The transverse-field Ising model on a 13-site fragment of the simple cubic lattice, at Γ = 1

With Pauli matrices on 13 sites, H = C − Γ Σ Xᵢ and C = Σ J ZᵢZⱼ over 18 bonds:
J = 2 on 4–7, 6–7, 7–8, 7–10
J = 1 on 1–2, 2–3, 11–12, 12–13
J = −1 on 1–4, 2–5, 3–8, 4–5, 5–8, 6–9, 6–11, 9–10, 9–12, 10–13
Bound the lowest energy E₀.

Bounds are rounded outwards (lower ones down, upper ones up), and the values g(b) are rounded down before they are summed. Errors come from the printed bounds.

C is least, −18, in 2 configurations, such as {2,7,12} down, which frustrates 2–5, 9–12. So −18 − 13×1 = −31 ≤ E₀ ≤ −18. Give each site half of its bonds' energy, of size at most ½Σ|J|. Xᵢ anticommutes with that, so E₀ ≥ −4×√(1² + 1²) − 4×√(1² + 1.5²) − 4×√(1² + 2²) − √(1² + 4²) ≥ −25.936. That ignores frustration. Sharing out only 0.85C, and bounding the rest by C's minimum, E₀ ≥ −0.15×18 − 4×√(1² + 0.85²) − 4×√(1² + 1.275²) − 4×√(1² + 1.7²) − √(1² + 3.4²) ≥ −25.865.

No off-diagonal element is positive, so E₀ ≥ min Hψ/ψ over configurations, for any ψ > 0 (Barta). Take ψ = r^(C/2) with r = 0.726. If flipping site i raises C by 2bᵢ, then Hψ/ψ = Σ g(bᵢ) with g(b) = −b/2 − 0.726ᵇ, which is at least −4.078 at b = 8, −2.278 at 4, −1.883 at 3, −1.528 at 2, −1.226 at 1, −1 at 0, −0.878 at −1, −0.898 at −2, −1.114 at −3, −1.6 at −4, −8.958 at −8. The worst configuration at 9 of the 19 values of C:
C | configurations | down spins of the worst | Hψ/ψ
−18 | 2 | {2,7,12} | g(8) + 4g(4) + 4g(2) + 4g(1) ≥ −24.206
−16 | 20 | {2,7} | g(8) + 4g(4) + g(3) + 2g(2) + 2g(1) + 2g(0) + g(−1) ≥ −23.459
−14 | 58 | {7} | g(8) + 4g(4) + 2g(3) + 4g(0) + 2g(−1) ≥ −22.712
−6 | 632 | {1,2,7,9} | g(8) + g(4) + 4g(2) + g(1) + 2g(0) + g(−1) + g(−2) + 2g(−3) ≥ −19.698
0 | 1304 | {2,5,12} | g(3) + 4g(2) + 2g(1) + 2g(0) + g(−1) + 2g(−2) + g(−8) ≥ −24.079
2 | 1092 | {2,5,9,12} | 2g(3) + 4g(2) + 2g(−1) + 4g(−2) + g(−8) ≥ −24.184
6 | 632 | {1,3,5,12} | 2g(2) + 3g(1) + 4g(0) + g(−3) + 2g(−4) + g(−8) ≥ −24.006
8 | 416 | {1,3,5,9,12} | g(3) + 2g(2) + g(1) + 2g(0) + g(−1) + 2g(−2) + g(−3) + 2g(−4) + g(−8) ≥ −24.111
18 | 2 | {4,6,7,8,10} | 4g(−1) + 4g(−2) + 4g(−4) + g(−8) ≥ −22.462
The other 10 values of C give at least −24.038, so Barta's bound is E₀ ≥ −24.206.

The eigenvector certifies −21.52133 ≤ E₀ ≤ −21.52132. It has mean X ≈ 0.52, and weight ≈ 0.25 on the 2 minima of C. Optimized Barta and Rayleigh bounds, with sizes counted after symmetry, and errors from that upper end relative to the 3.52132 that it gains below −18:
  log ψ ∝ C (1 parameter): −24.199 (76%) and −20.933 (17%)
  a weight per bond (5 parameters): −22.803 (36%) and −21.200 (9.1%)
  + ZᵢZⱼ at distance 2 (12 parameters, 0.2 s): −21.902 (11%) and −21.451 (2.0%)
  + all ZᵢZⱼ (23 parameters, 0.1 s): −21.768 (7.0%) and −21.455 (1.9%)
  + any function of each bᵢ (28 parameters, 0.2 s): −21.652 (3.7%) and −21.490 (0.89%)
Minimizing ⟨H⟩ subject only to ⟨O†O⟩ ≥ 0 needs no enumeration. It gives −22.094 (16%; 74 moments) with O spanned by 1 and single Paulis, −22.094 (16%; 141 moments) with bond ZZ too and −21.549 (0.79%; 793 moments, 0.7 s) with all bond strings.

The two simple lower bounds at other fields, each retuned, with wC shared out among the sites and the rest bounded by C's minimum:
Γ | w | anticommutation ≥ | r | Barta ≥ | E₀ ≤
0.25 | 0.2 | −19.97 | 0.6 | −19.10 | −18.22
3 | 1 | −45.49 | 0.8597 | −44.64 | −41.68
10 | 1 | −132.21 | 0.9517 | −131.86 | −130.75